Ten protons and ten neutrons in the 0h11/2 shell with an attraction in J = 1 pairs alone: bounds on the lowest T = 0 level

Ten protons and ten neutrons occupy one j = 11/2 orbit, a finite basis of 24 states. In MeV,
H = −n₁,
where n_J counts the pairs of angular momentum J = 0, …, 11 (isospin 1 for even J, 0 for odd). The lowest level thus has as many J = 1 pairs as its quantum numbers permit. Bound E, the lowest of the 98 levels with isospin T = 0 and any total spin I.

Bounds are rounded outwards (lower ones down, upper ones up). Gaps and percentages come from the printed numbers.

⟨H⟩ depends only on the mean n_J ≥ 0, so minimizing it under any conditions that every state obeys bounds E from below. There are 20·19/2 = 190 pairs, so E ≥ 190·(−1) = −190. Written as a sum over pairs, T² fixes Y = n₀ + n₂ + n₄ + n₆ + n₈ + n₁₀ at T(T + 1)/2 + 3·20·18/8 = 135. These sum rules give −55.00, at n₀ = 135 and n₁ = 55.

The square of the rank-k multipole operator (k = 1, …, 11) can't be negative. Recoupled into pairs, it is G_k = 20 + 2 Σ R_k(J) n_J ≥ 0, with R_k(J) = −12(−1)^J{11/2 11/2 J; 11/2 11/2 k} (a 6j symbol). The isovector one (k ≥ 1) is G′_k = 60 + 2 (Σ_(J even) − 3 Σ_(J odd)) R_k(J) n_J ≥ 0. The four holes form pairs too. In a channel of w = 2J + 1 (singlet) or 3(2J + 1) (triplet) states, reordering the operators counts h_J = n_J + w(1 − 2·20/24) ≥ 0 of them, so n₀ ≥ 2, n₁ ≥ 2, n₂ ≥ 10, n₃ ≥ 14/3, n₄ ≥ 18, n₅ ≥ 22/3, n₆ ≥ 26, n₇ ≥ 10, n₈ ≥ 34, n₉ ≥ 38/3, n₁₀ ≥ 42 and n₁₁ ≥ 46/3. The SO(5) quasi-spin Casimir gives n₀ = [(20 − v)(10 − v)/4 + t(t + 1)]/12 at seniority v and reduced isospin t. State counting allows (v, t) = (0, 0), (2, 1) and (4, 0), with n₀ = 25/6, 19/6 and 2, so n₀ ≤ 25/6.

Of these 35 inequalities the minimum violates 21. Each step imposes the violated one that raises the bound most. Only the closest runners-up are named, and bounds come from the unrounded minima.
1. G′₁₁ = 60 − (1352078 n₀ + 3432198 n₁ + 817190 n₂ + 1470942 n₃ + 245157 n₄ + 302841 n₅ + 33649 n₆ + 26565 n₇ + 1771 n₈ + 759 n₉ + 23 n₁₀ + 3 n₁₁)/676039 is −489 there. Imposing G′₁₁ ≥ 0 gives E ≥ −11.82, at n₁ ≈ 11.82, n₁₀ = 135 and n₁₁ ≈ 43.18. In its place, n₁₁ ≥ 46/3 would give −39.67, n₉ ≥ 38/3 would give −42.34 and n₇ ≥ 10 would give −45.00.
2. Imposing n₂ ≥ 10 gives E ≥ −9.44, at n₁ ≈ 9.44, n₂ = 10, n₁₀ = 125 and n₁₁ ≈ 45.56. In its place, n₃ ≥ 14/3 would give −9.82, n₄ ≥ 18 would give −10.54 and n₀ ≥ 2 would give −11.03.
3. Imposing n₃ ≥ 14/3 gives E ≥ −7.44, at n₁ ≈ 7.44, n₂ = 10, n₃ = 14/3, n₁₀ = 125 and n₁₁ ≈ 42.90. In its place, n₄ ≥ 18 would give −8.16.
4. Imposing n₄ ≥ 18 gives E ≥ −6.16, at n₁ ≈ 6.15, n₂ = 10, n₃ = 14/3, n₄ = 18, n₁₀ = 107 and n₁₁ ≈ 44.18. In its place, n₀ ≥ 2 would give −6.65.
5. Imposing n₀ ≥ 2 gives E ≥ −5.37, at n₀ = 2, n₁ ≈ 5.36, n₂ = 10, n₃ = 14/3, n₄ = 18, n₁₀ = 105 and n₁₁ ≈ 44.97. In its place, n₅ ≥ 22/3 would give −5.51.
6. Imposing n₅ ≥ 22/3 gives E ≥ −4.72, at n₀ = 2, n₁ ≈ 4.72, n₂ = 10, n₃ = 14/3, n₄ = 18, n₅ = 22/3, n₁₀ = 105 and n₁₁ ≈ 38.28. In its place, n₆ ≥ 26 would give −5.11.
7. Imposing n₆ ≥ 26 gives E ≥ −4.47, at n₀ = 2, n₁ ≈ 4.46, n₂ = 10, n₃ = 14/3, n₄ = 18, n₅ = 22/3, n₆ = 26, n₁₀ = 79 and n₁₁ ≈ 38.54. In its place, n₇ ≥ 10 would give −4.64.
8. Imposing n₇ ≥ 10 gives E ≥ −4.39, at n₀ = 2, n₁ ≈ 4.38, n₂ = 10, n₃ = 14/3, n₄ = 18, n₅ = 22/3, n₆ = 26, n₇ = 10, n₁₀ = 79 and n₁₁ ≈ 28.62. In its place, G′₄ (which was −65) would give −4.45.
9. G′₄ = 60 + (6006 n₀ − 12978 n₁ + 1614 n₂ + 3174 n₃ − 2593 n₄ + 7035 n₅ − 525 n₆ − 4977 n₇ + 2373 n₈ − 999 n₉ − 2871 n₁₀ − 3267 n₁₁)/3003 is −70.8 there. Imposing G′₄ ≥ 0 gives E ≥ −4.37, at n₀ = 2, n₁ ≈ 4.36, n₂ = 10, n₃ = 14/3, n₄ = 18, n₅ = 22/3, n₆ = 26, n₇ = 10, n₈ ≈ 40.49, n₁₀ ≈ 38.51 and n₁₁ ≈ 28.64. In its place, G₅ (which was −43) would give −4.37.
10. Imposing n₉ ≥ 38/3 gains nothing, but moves the minimum to n₀ = 2, n₁ ≈ 4.363, n₂ = 10, n₃ = 14/3, n₄ = 18, n₅ = 22/3, n₆ = 26, n₇ = 10, n₈ ≈ 35.016, n₉ = 38/3, n₁₀ ≈ 43.984 and n₁₁ ≈ 15.970.
11. G₃ = 20 − (6006 n₀ + 4998 n₁ + 3198 n₂ + 1006 n₃ − 1058 n₄ − 2450 n₅ − 2730 n₆ − 1722 n₇ + 294 n₈ + 2358 n₉ + 2574 n₁₀ − 2178 n₁₁)/3003 is −1.27 there. Imposing G₃ ≥ 0 gives E ≥ −4.37, at n₀ = 2, n₁ ≈ 4.36, n₂ = 10, n₃ = 14/3, n₄ = 18, n₅ = 22/3, n₆ = 26, n₇ = 10, n₈ ≈ 36.69, n₉ = 38/3, n₁₀ ≈ 42.31 and n₁₁ ≈ 15.97. In its place, G′₂ (which was −4.6) would give no gain.
12. G′₂ = 60 + (10010 n₀ − 27510 n₁ + 7562 n₂ − 15990 n₃ + 2690 n₄ + 210 n₅ − 2590 n₆ + 13314 n₇ − 5110 n₈ + 12090 n₉ − 550 n₁₀ − 18150 n₁₁)/5005 is −6.1 there. Imposing G′₂ ≥ 0 gives E ≥ −4.37, at n₀ = 2, n₁ ≈ 4.36, n₂ = 10, n₃ = 14/3, n₄ = 18, n₅ = 22/3, n₆ = 26, n₇ = 10, n₈ ≈ 39.54, n₉ ≈ 14.10, n₁₀ ≈ 39.46 and n₁₁ ≈ 14.54.
13. G₁ = 20 − (286 n₀ + 278 n₁ + 262 n₂ + 238 n₃ + 206 n₄ + 166 n₅ + 118 n₆ + 62 n₇ − 2 n₈ − 74 n₉ − 154 n₁₀ − 242 n₁₁)/143 is −3.85 there. Imposing G₁ ≥ 0 gives E ≥ −4.31, at n₀ = 2, n₁ = 56/13, n₂ = 10, n₃ = 14/3, n₄ = 18, n₅ ≈ 7.80, n₆ ≈ 27.29, n₇ ≈ 10.30, n₈ ≈ 33.52, n₉ = 38/3, n₁₀ ≈ 44.19 and n₁₁ ≈ 15.26. In its place, n₁₁ ≥ 46/3 would give −4.34.
14. G₅ = 20 − (14586 n₀ + 8466 n₁ − 102 n₂ − 5950 n₃ − 5695 n₄ − 307 n₅ + 4953 n₆ + 4269 n₇ − 2445 n₈ − 5625 n₉ + 4851 n₁₀ − 1089 n₁₁)/7293 is −1.34 there. Imposing G₅ ≥ 0 gives E ≥ −4.29, at n₀ = 2, n₁ ≈ 4.28, n₂ = 10, n₃ = 14/3, n₄ = 709/39, n₅ = 22/3, n₆ ≈ 27.52, n₇ = 10, n₈ ≈ 33.90, n₉ ≈ 13.31, n₁₀ ≈ 43.40 and n₁₁ ≈ 15.40. In its place, n₈ ≥ 34 would give no gain.
15. Imposing n₈ ≥ 34 gains nothing, but moves the minimum to n₀ = 2, n₁ ≈ 4.28, n₂ = 10, n₃ = 14/3, n₄ = 709/39, n₅ = 22/3, n₆ ≈ 27.43, n₇ ≈ 10.08, n₈ = 34, n₉ ≈ 13.24, n₁₀ ≈ 43.40 and n₁₁ ≈ 15.40.
Now all 35 hold, and G′₁₁, n₄ ≥ 18, n₆ ≥ 26, n₇ ≥ 10 and n₉ ≥ 38/3 are no longer tight. The linear program's multipliers give a certificate, in which no term after the first is negative in this sector. Using Σ n_J = 190,
H = −1504/351 + (7/27) h₂ + (41/81) h₃ + (187/351) h₀ + (136/891) h₅ + (287/1944) G₃ + (35/648) G′₂ + (1/8) G₁ + (17/243) G₅ + (187/1053) (Y − 135) ≥ −1504/351.
Leaving out one group at a time, the linear program falls to −5.27 without the hole pairs, to −4.58 without the G′_k and to −4.35 without the odd-rank G_k, and can spare seniority or the even-rank G_k.

Trial states in this sector bound E from above. The one of seniority 0, with n_J ≈ 4.17, 2.12, 10.06, 4.94, 18.12, 7.76, 26.17, 10.58, 34.22, 13.40, 42.27, 16.22, gives E ≤ −2.11. The best T = 0 vector in 256 determinants (0.1 s), with n_J ≈ 2.03, 3.85, 10.16, 4.81, 18.34, 7.49, 26.62, 10.26, 34.91, 12.99, 42.94, 15.60, gives E ≤ −3.847. The best vector's excess of 0.443 MeV over −4.29 comes from the certificate's terms (multiplier times value in the unrounded state), led by (17/243)·1.59 for G₅ (25%), (287/1944)·0.666 for G₃ (22%), (41/81)·0.143 for h₃ (16%), (35/648)·1.02 for G′₂ (12%) and (7/27)·0.155 for h₂ (9%). The other 16% is rounding and smaller terms.

For O of the form a†a†a† (T1) or a†a†a (T2), the three-body terms of O†O + OO† ≥ 0 cancel, which leaves 61 matrix conditions on the n_J, of size ≤ 12. Another minimum of the linear program violates 28, above all T2 at rank 5/2 and isospin 1/2. With all 61, a minimum (uncertified) has n_J ≈ 2.00, 3.94, 10.00, 4.76, 18.00, 7.33, 26.72, 10.44, 35.76, 13.16, 42.52, 15.37.
conditions | E ≥ | gap | time
sum rules | −55.00 | 2953% | <1 ms
linear program | −4.29 | 26% | 9 ms
+ T1 | −4.29 | 26% | 50 ms
+ T2 | −3.937 | 5.2% | 0.2 s
Gaps to the upper bound are shares of the 1.732 MeV of binding below −2.115, the mean energy of all T = 0 states. So −3.937 ≤ E ≤ −3.847 MeV, with the lower bound from the T2 row, whose own certificate isn't printed.

Adding ⟨H⟩ ≤ −3.84 and extremizing each n_J encloses its mean in the true lowest state.
J | linear program | + T1, T2
0 | 2.00 to 2.84 | 2.00 to 2.22
1 | 3.84 to 4.29 | 3.84 to 3.94
2 | 10.00 to 11.46 | 10.00 to 10.54
3 | 4.66 to 5.45 | 4.66 to 5.01
4 | 18.00 to 20.13 | 18.00 to 18.76
5 | 7.33 to 8.50 | 7.33 to 7.85
6 | 26.00 to 28.58 | 26.00 to 27.71
7 | 10.00 to 11.16 | 10.00 to 11.16
8 | 34.00 to 37.00 | 34.16 to 36.69
9 | 12.66 to 13.83 | 12.66 to 13.75
10 | 42.00 to 44.60 | 42.00 to 43.58
11 | 15.33 to 16.47 | 15.33 to 15.97
An average state of this isospin has n₁ = 55/26, so the lowest one has at least 1.8 times as many J = 1 pairs.